Using the spin of an open shell in a 2-RDM bound: 7 electrons in 6 orbitals of the radical cation of malononitrile

C₃H₂N₂⁺, the radical cation of malononitrile (SMILES N#CCC#N, with its heavy atoms numbered from the left). Bond lengths in Å: N1–C2, C4–N5 1.14. We keep 7 electrons in 6 delocalized ROHF/6-31G orbitals of the doublet, named by their main parts, and freeze the other 26. Filled in the mean field: 1 = sp(N1) + sp(N5), 2 = sp(N1) − sp(N5), 3 = p(N1) + p(C2) − p(C4) − p(N5). Half filled: 4 = p(N1) + p(C2) + p(C4) + p(N5). Empty: 5 = π*(N1–C2) + π*(C4–N5), 6 = π*(N1–C2) − π*(C4–N5).

H = Σ h_pq E_pq + ½ Σ (pq|rs)(E_pq E_rs − δ_qr E_ps), where E_pq = a_p†a_q + b_p†b_q, and a and b annihilate up and down electrons. Our bounds are for this finite model, defined by these rounded integrals, with h_pq = h_qp, (pq|rs) = (qp|rs) = (rs|pq) and all others zero. All energies are in millihartree.
h11 = −2766, h22 = −2766, h33 = −2480, h44 = −2410, h55 = −2137, h66 = −2043, h35 = −265, h46 = −276
(11|11) = 447, (11|22) = 447, (11|33) = 303, (11|44) = 300, (11|55) = 328, (11|66) = 315, (22|22) = 447, (22|33) = 303, (22|44) = 300, (22|55) = 328, (22|66) = 315, (33|33) = 342, (33|44) = 326, (33|55) = 349, (33|66) = 346, (44|44) = 320, (44|55) = 334, (44|66) = 332, (55|55) = 368, (55|66) = 364, (66|66) = 363
(12|12) = 340, (13|13) = 20, (14|14) = 22, (15|15) = 32, (16|16) = 29, (23|23) = 20, (24|24) = 22, (25|25) = 32, (26|26) = 28, (34|34) = 162, (35|35) = 86, (36|36) = 73, (45|45) = 74, (46|46) = 78, (56|56) = 196
(11|35) = 82, (11|46) = 83, (22|35) = 82, (22|46) = 83, (33|35) = −1, (33|46) = 5, (44|35) = 10, (44|46) = 11, (55|35) = 5, (55|46) = 12, (66|35) = −6
(12|34) = 173, (12|36) = 85, (12|45) = 110, (12|56) = 192, (13|15) = 24, (13|24) = 21, (13|26) = 22, (14|16) = 24, (14|23) = 21, (14|25) = 25, (15|24) = 25, (15|26) = 30, (16|23) = 22, (16|25) = 30, (23|25) = 24, (24|26) = 23, (34|36) = 20, (34|45) = 47, (34|56) = 173, (35|46) = 81, (36|45) = 71, (36|56) = 15, (45|56) = 46

How cheaply can we narrow the window on the energy E of the lowest doublet, and how much comes from its spin alone? The variational 2-RDM (two-electron reduced density matrix) lower bound, or bootstrap, is a semidefinite program. Its unknowns are the one- and two-body moments (expectation values), and it minimizes ⟨H⟩ under conditions that the true state meets. The moments that it finds, the minimizer, need not be those of any state. They can be taken real, and averaged over spin rotations and the changes of orbitals' signs that leave H unchanged. For an open shell, averaging over rotations makes the program smaller but the bound weaker. We start with the sum rules ⟨N⟩ = 7, ⟨E_pq N⟩ = 7⟨E_pq⟩ and ⟨S²⟩ = ¾, and with ⟨O†O⟩ ≥ 0 for every O that removes two electrons (the P condition), adds two (Q) or moves one (G). Our plan from the start is to take the state with Sz = S in place of the average over rotations. In the first step we compare that with some cheap conditions, and then we set a target for the gap. At each later step we try further conditions, going on to larger ones, up to a limit, if none gains much. We shortlist them by their results, and from that list keep the cheapest that meets the target, or else the cheapest that gains at least two thirds as much as the best.

For orbital 1, say, α1 = a1†a1, β1 = b1†b1, α1′ = 1 − α1, n1 = E11, m1 = 2 − n1, q1 = n1 − 1, S1 is its spin, and z1 and s1 project on zero and single occupation. A configuration lists the number of electrons in each orbital. The upper bound comes from a truncated configuration-interaction (CI) trial state, here CI in the configurations 222100, 221011, 221110, 220120, 220102, 112111, 112210, 220201, 022201, 202201, 202120 and 022120, at −12138.22. Its main configurations, with their weights rounded down, are 222100 95.9%, 221011 1.1%, 220120 0.83%, 221110 0.78%, 220102 0.46%, 220201 0.19%. We build several such states with the help of full CI, which is affordable here, and pick one with a small error. Full CI also guides the search, by showing how much is left to gain. Numbers are computed in floating point unless they are called proved. Proved bounds are rounded outwards. Unproved energies and gains can be off by 1 in their last digit, as we round them so that they add up. Working uses the printed numbers, an expectation value given without working uses the unrounded moments, and a 0 may be a small number rounded.

Step 1. P, Q and G give −12169.79, which leaves a gap of 31.57. We show a few of the moments, rounded, in units of 10⁻³. We mostly pick ones that differ a lot from the trial state's, or that a test below depends on.
moment | meaning | trial state | minimizer
m2 | holes in orbital 2 | 6 | 80
m3 | holes in orbital 3 | 49 | 285
q4 | excess electrons in orbital 4 | −6 | 286
s4 | orbital 4 singly occupied | 983 | 655
m3q4 | holes in orbital 3 times excess electrons in orbital 4 | −8 | 237
E43E65 | electrons from orbital 3 to orbital 4 and from orbital 5 to orbital 6 | −15 | −68
E53E64 | electrons from orbital 3 to orbital 5 and from orbital 4 to orbital 6 | −88 | −179
Against the trial state, the minimizer changes the terms of H that move no electrons by +83.2. Among the others, it saves most on moving two electrons from orbitals 3 and 4 to orbitals 5 and 6 (−16.8), then two electrons from orbitals 3 and 5 to orbitals 4 and 6 (−16.1), then two electrons from orbitals 1 and 5 to orbitals 2 and 6 (−13.7).

Erdahl's T1 condition is ⟨O†O + OO†⟩ ≥ 0 for any sum O of products of three annihilators. The three-body terms cancel. T2 is like T1, but for products of a creator followed by two annihilators. T2′ extends T2 by letting each of its two squares add its own single annihilators, on any of the same orbitals, to O. Braces limit O to some orbitals. Three sets in braces give the orbitals for each of O's three factors. We can ask that a few orbitals have a positive reduced density matrix, with only the electron numbers and spins that the other orbitals can complete. Its higher moments are new unknowns, shared with any other condition on those orbitals.
A condition's cost is its number of Lagrange multipliers: one for an equation or inequality, and r(r + 1)/2 for each spin block with r rows, which makes 2034 for P, Q and G. Its least eigenvalue is that of its matrix at the current minimizer, in the moments' units, with a row for each distinct product of operators. Its gain is the rise in the bound when we add it and solve again. A density matrix has a row for each allowed state. Higher moments are chosen to make the least eigenvalue as large as possible, even where kept conditions share them.
Instead of averaging over rotations, we can take the member |ψ⟩ of the multiplet with Sz = S. Its up and down moments are then separate unknowns, the sum rules say that N↑ − 4, N↓ − 3 and S₊ = Σ a_p†b_p annihilate it, and each block has one change in Sz instead of one spin.
To search for good orbitals for a type of condition, we estimate the gains of many choices, solve with up to three of the most promising, and list the best. Other candidates may just take the orbitals of a numbered test. In all we solve with 13 conditions, and list 5.
condition | cost | least eigenvalue | gain
T2 on {6}†{3,5}{4,6} | 46 | −3.2 | 0.10
T2′ on {5,6} | 81 | −0.67 | 0.00
density matrix of {3,5,6} | 104 | −0.24 | 0.11
T1 on {5,6}{1,3,4}{2,3,4} | 484 | −23 | 19.06
P, Q and G for Sz = S | 5772 | – | 20.15
Taking Sz = S gains most in this table, but we put a low cap on the others' cost. Adding all of T1 instead would gain 26.21 at a cost of 2695. As planned, we take Sz = S from now on, and the gap falls to 11.42. We set a target of 4.

Step 2. The unit is now 10⁻⁴.
moment | meaning | trial state | minimizer
s4 | orbital 4 singly occupied | 9832 | 8281
z3 | orbital 3 empty | 150 | 252
α3 − β3 | spin density of orbital 3 | 167 | 1004
α4 − β4 | spin density of orbital 4 | 9727 | 8136
E43E65 | electrons from orbital 3 to orbital 4 and from orbital 5 to orbital 6 | −152 | −410

The negative eigenvalues of the whole T1 matrix, over spin orbitals, add up to −2216 in those units, with most weight on products of the orbitals 345 (14%), 346 (9%), 136 (7%) and 236 (7%). Those of T2 add up to −5665, led by 5†36 (5%), 6†45 (5%), 6†35 (5%) and 6†36 (3%).

To find the numbered tests, we scan thousands of simple inequalities and equations at the minimizer, and pick a few that it breaks, favouring short ones with a large estimated gain.

(1) In a doublet, the spins of orbitals 3 and 5 are correlated equally along every axis, since 3 S3z S5z − S3·S5 has spin 2, which can't couple ½ to ½.
⟨3 S3z S5z − S3·S5⟩ = ⟨−½ α3′α5 + ½ β3′α5 + ½ α3′β5 + a3†b5†b3a5 − ½ β3′β5⟩ = −½(211) + ½(209) + ½(132) + (−8) − ½(251) = −68.5, which is impossible.

(2) X = β1′ + β2′ + β3′ − α3′ − α6 takes integer values, so X(X − 1) ≥ 0.
⟨½X(X − 1)⟩ = ⟨α3′ + α6 + β1′β2′ − β1′α3′ + β1′β3′ − β1′α6 − β2′α3′ + β2′β3′ − β2′α6 − α3′β3′ + α3′α6 − β3′α6⟩ = 266 + 311 + 0 − 103 + 84 − 163 − 126 + 99 − 111 − 252 + 130 − 285 = −150, which is impossible. The trial state gives 82. Mixing in 150/232 ≈ 65% of the trial state would repair it, so alone it can close at most that much of the gap.

Spin-resolved P, Q and G count only the part of O|ψ⟩ whose spin equals its Sz = M ≥ 0. With O′ = [S₊, O] and O″ = [S₊, O′], its squared norm is ⟨O†O⟩ − ⟨O′†O′⟩/(2M + 2) + ⟨O″†O″⟩/(2(2M + 2)(2M + 3)). The quadrupole sum rules say that all two-body operators of spin 2 have zero expectation in a doublet.
We solve with 11 conditions, and list 8.
condition | cost | least eigenvalue | gain
(2) alone | 1 | – | 0.06
T1 on {3,4,5} | 92 | −103 | 0.04
T2 on {4,6} | 116 | −53 | 0.01
T1 on {3,5}{4,6}{4,6} | 116 | −74 | 0.32
quadrupole sum rules | 120 | – | 1.05
spin-resolved Q | 786 | −27 | 0.18
spin-resolved P | 786 | −37 | 0.08
spin-resolved G | 3294 | −45 | 1.60
We keep spin-resolved G, and the gap falls to 9.82.

Step 3.
moment | meaning | trial state | minimizer
q4 | excess electrons in orbital 4 | −64 | 1189
s4 | orbital 4 singly occupied | 9832 | 8341
α3 − β3 | spin density of orbital 3 | 167 | 979
α4 − β4 | spin density of orbital 4 | 9727 | 8217
E43E65 | electrons from orbital 3 to orbital 4 and from orbital 5 to orbital 6 | −152 | −429

The negative eigenvalues of T1 add up to −2015, led by 345 (17%), 136 (8%), 236 (8%) and 346 (8%). Those of T2 add up to −4846, led by 6†45 (6%), 5†36 (6%), 6†35 (5%) and 5†26 (3%).

(3) This tests the amplitude for moving two electrons from orbitals 2 and 5 to orbitals 1 and 6 with the T1 operators u = b1b3b5, v = b1b4b6, w = b2b3b6 and x = b2b4b5, writing (u,v) for ⟨u†v + vu†⟩.
(u,u) = ⟨β1β3β5 + β1′β3′β5′⟩ = ⟨β5 + β1′β3′ − β1′β5 − β3′β5⟩ = 273 + 91 − 133 − 235 = −4, which is already impossible
(v,v) = ⟨β1β4β6 + β1′β4′β6′⟩ = ⟨β1′ − β1′β4 − β1′β6 + β4β6⟩ = 354 − 269 − 43 + 60 = 102
(w,w) = ⟨β2β3β6 + β2′β3′β6′⟩ = ⟨β6 + β2′β3′ − β2′β6 − β3′β6⟩ = 210 + 111 − 145 − 162 = 14
(x,x) = ⟨β2β4β5 + β2′β4′β5′⟩ = ⟨β2′ − β2′β4 − β2′β5 + β4β5⟩ = 366 − 285 − 47 + 62 = 96
(u,v) = ⟨b4†b6†b5b3⟩ = −48
(u,w) = ⟨b2†b6†b5b1⟩ = −33
(u,x) = ⟨b2†b4†b3b1⟩ = −74
(v,w) = ⟨b1†b4†b3b2⟩ = −86
(v,x) = ⟨b1†b6†b5b2⟩ = −129
(w,x) = ⟨b4†b5†b6b3⟩ = −52
For O = u + v + w + x, (O,O) = −4 + 102 + 14 + 96 + 2(−48) + 2(−33) + 2(−74) + 2(−86) + 2(−129) + 2(−52) = −636, which is impossible. The trial state gives 9.8.

We solve with 11 conditions, and list 9.
condition | cost | least eigenvalue | gain
(3) alone | 1 | – | 2.60
(3) with any coefficients | 10 | −159 | 2.60
T1 on {3,4,5} | 92 | −106 | 0.11
T2 on {4,6} | 116 | −30 | 0.01
quadrupole sum rules | 120 | – | 1.84
T1 on {3,4}{5,6}{3,4,5} | 362 | −128 | 2.09
density matrices of {3,4,5}, {3,5,6} and {4,5,6} | 654 | – | 0.47
spin-resolved Q | 786 | −17 | 0.19
spin-resolved P | 786 | −16 | 0.06
The last addition has raised the gain of the quadrupole sum rules from 1.05 to 1.84. We keep (3) alone, and the gap falls to 7.22.

Step 4.
moment | meaning | trial state | minimizer
q4 | excess electrons in orbital 4 | −64 | 783
s4 | orbital 4 singly occupied | 9832 | 8870
α3 − β3 | spin density of orbital 3 | 167 | 708
α4 − β4 | spin density of orbital 4 | 9727 | 8676
E43E65 | electrons from orbital 3 to orbital 4 and from orbital 5 to orbital 6 | −152 | −326
Against the trial state, the minimizer changes the terms of H that move no electrons by +32.0. Among the others, it saves most on moving two electrons from orbitals 3 and 5 to orbitals 4 and 6 (−6.5), then two electrons from orbitals 1 and 5 to orbitals 2 and 6 (−6.0), then two electrons from orbitals 3 and 4 to orbitals 5 and 6 (−4.3).

The negative eigenvalues of T1 add up to −1457, led by 345 (15%), 346 (7%), 136 (7%) and 235 (6%). Those of T2 add up to −4121, led by 6†35 (5%), 5†36 (5%), 6†45 (4%) and 5†35 (4%).

(4) In a doublet, the spins of orbitals 5 and 6 are correlated equally along every axis, since 3 S5z S6z − S5·S6 has spin 2, which can't couple ½ to ½.
⟨3 S5z S6z − S5·S6⟩ = ⟨½ α5α6 − ½ β5α6 − ½ α5β6 + a5†b6†b5a6 + ½ β5β6⟩ = ½(72) − ½(156) − ½(126) + 49 + ½(43) = −34.5, which is impossible.

We solve with 11 conditions, and list 8.
condition | cost | least eigenvalue | gain
(3) with any coefficients | 10 | −5.0 | 0.00
T1 on {3}{3,5}{4,6} | 78 | −58 | 0.19
T1 on {3,4,5} | 92 | −52 | 0.08
T2 on {5,6} | 116 | −17 | 0.01
quadrupole sum rules | 120 | – | 2.16
density matrices of {3,4,5}, {3,5,6} and {4,5,6} | 654 | – | 0.58
spin-resolved P | 786 | −24 | 0.24
spin-resolved Q | 786 | −7.8 | 0.10
The last addition has cut the gain of (3) with any coefficients from 2.60 to 0.00. We keep the quadrupole sum rules, and the gap falls to 5.06.

Step 5.
moment | meaning | trial state | minimizer
q4 | excess electrons in orbital 4 | −64 | 437
m1n6 | holes in orbital 1 times electrons in orbital 6 | 31 | 220
α3 − β3 | spin density of orbital 3 | 167 | 534
α4 − β4 | spin density of orbital 4 | 9727 | 9093
E43E65 | electrons from orbital 3 to orbital 4 and from orbital 5 to orbital 6 | −152 | −261

The negative eigenvalues of T1 add up to −787, led by 345 (14%), 346 (8%), 136 (7%) and 335 (6%). Those of T2 add up to −1876, led by 6†35 (5%), 5†36 (4%), 3†35 (3%) and 6†45 (3%).

(5) This tests the amplitude for moving two electrons from orbitals 3 and 6 to orbitals 4 and 5 with the T1 operators u = a1b3a6, v = a2b3a5, w = a1b4a5 and x = a2b4a6.
(u,u) = ⟨α1β3α6 + α1′β3′α6′⟩ = ⟨α6 + α1′β3′ − α1′α6 − β3′α6⟩ = 250 + 21 − 64 − 188 = 19
(v,v) = ⟨α2β3α5 + α2′β3′α5′⟩ = ⟨α5 + α2′β3′ − α2′α5 − β3′α5⟩ = 349 + 24 − 53 − 241 = 79
(w,w) = ⟨α1β4α5 + α1′β4′α5′⟩ = ⟨α1′ − α1′β4 − α1′α5 + β4α5⟩ = 76 − 27 − 42 + 148 = 155
(x,x) = ⟨α2β4α6 + α2′β4′α6′⟩ = ⟨α2′ − α2′β4 − α2′α6 + β4α6⟩ = 69 − 27 − 44 + 118 = 116
(u,v) = ⟨a1†a6†a5a2⟩ = −14
(u,w) = ⟨a5†b4†b3a6⟩ = −67
(u,x) = ⟨a2†b4†b3a1⟩ = −9
(v,w) = ⟨a1†b4†b3a2⟩ = −16
(v,x) = ⟨a6†b4†b3a5⟩ = −88
(w,x) = ⟨a2†a6†a5a1⟩ = −28
For O = 4u + 3v + 2w + 2x, (O,O) = 16(19) + 9(79) + 4(155) + 4(116) + 24(−14) + 16(−67) + 16(−9) + 12(−16) + 12(−88) + 8(−28) = −925, which is impossible. The trial state gives 290. So alone it can close at most 925/1215 ≈ 76% of the gap.

We solve with 16 conditions, and list 12.
condition | cost | least eigenvalue | gain
(5) alone | 1 | – | 0.31
(5) with any coefficients | 10 | −29 | 0.35
T1 on {3,4,5} | 92 | −18 | 0.01
T1 on {3,5}{3,5}{4,6} | 116 | −24 | 0.04
T2 on {1,2} | 116 | 16 | 0.00
T1 on {3,4,5,6} | 620 | −77 | 1.14
density matrices of {1,3,5}, {2,3,5} and {3,5,6} | 654 | – | 0.05
density matrices of {3,4,5}, {3,5,6} and {4,5,6} | 654 | – | 0.10
T2′ on {5,6}†{5}{3,4,6} | 744 | −13 | 0.02
spin-resolved P | 786 | −1.0 | 0.02
spin-resolved Q | 786 | −2.0 | 0.06
density matrices of {1,2,3}, {1,3,5}, {2,3,5} and {3,5,6} | 872 | – | 0.05
We keep T1 on {3,4,5,6}, and the gap falls to 3.92.

That meets the target. All three spin-resolved conditions and the quadrupole sum rules, in place of our additions, would leave 7.01. Leaving out each addition in turn would lose 1.19, 2.29, 1.30 and 1.14. For comparison, P, Q and G for Sz = S would leave 2.73 with all of T1 at a cost of 8610, or 3.32 with all of T2′ at a cost of 109632.

For the conditions that we kept, the Lagrange multipliers write H as a constant plus terms with nonnegative expectation values (a sum-of-squares certificate, too long to print). Rounding them and the trial state, checking in exact arithmetic and rounding the result outwards proves −12142.14 ≤ E ≤ −12138.21.
Evaluating the certificate in the trial state shows where the remaining gap is, rounded so as to add up: 0.59 in P, 1.24 in Q, 0.18 in G, 1.46 in spin-resolved G, 0.14 in (3) and 0.31 in T1 on {3,4,5,6}. The other condition has under 0.01. Full CI gives −12140.82, so 2.60 of the gap is the trial state's own error.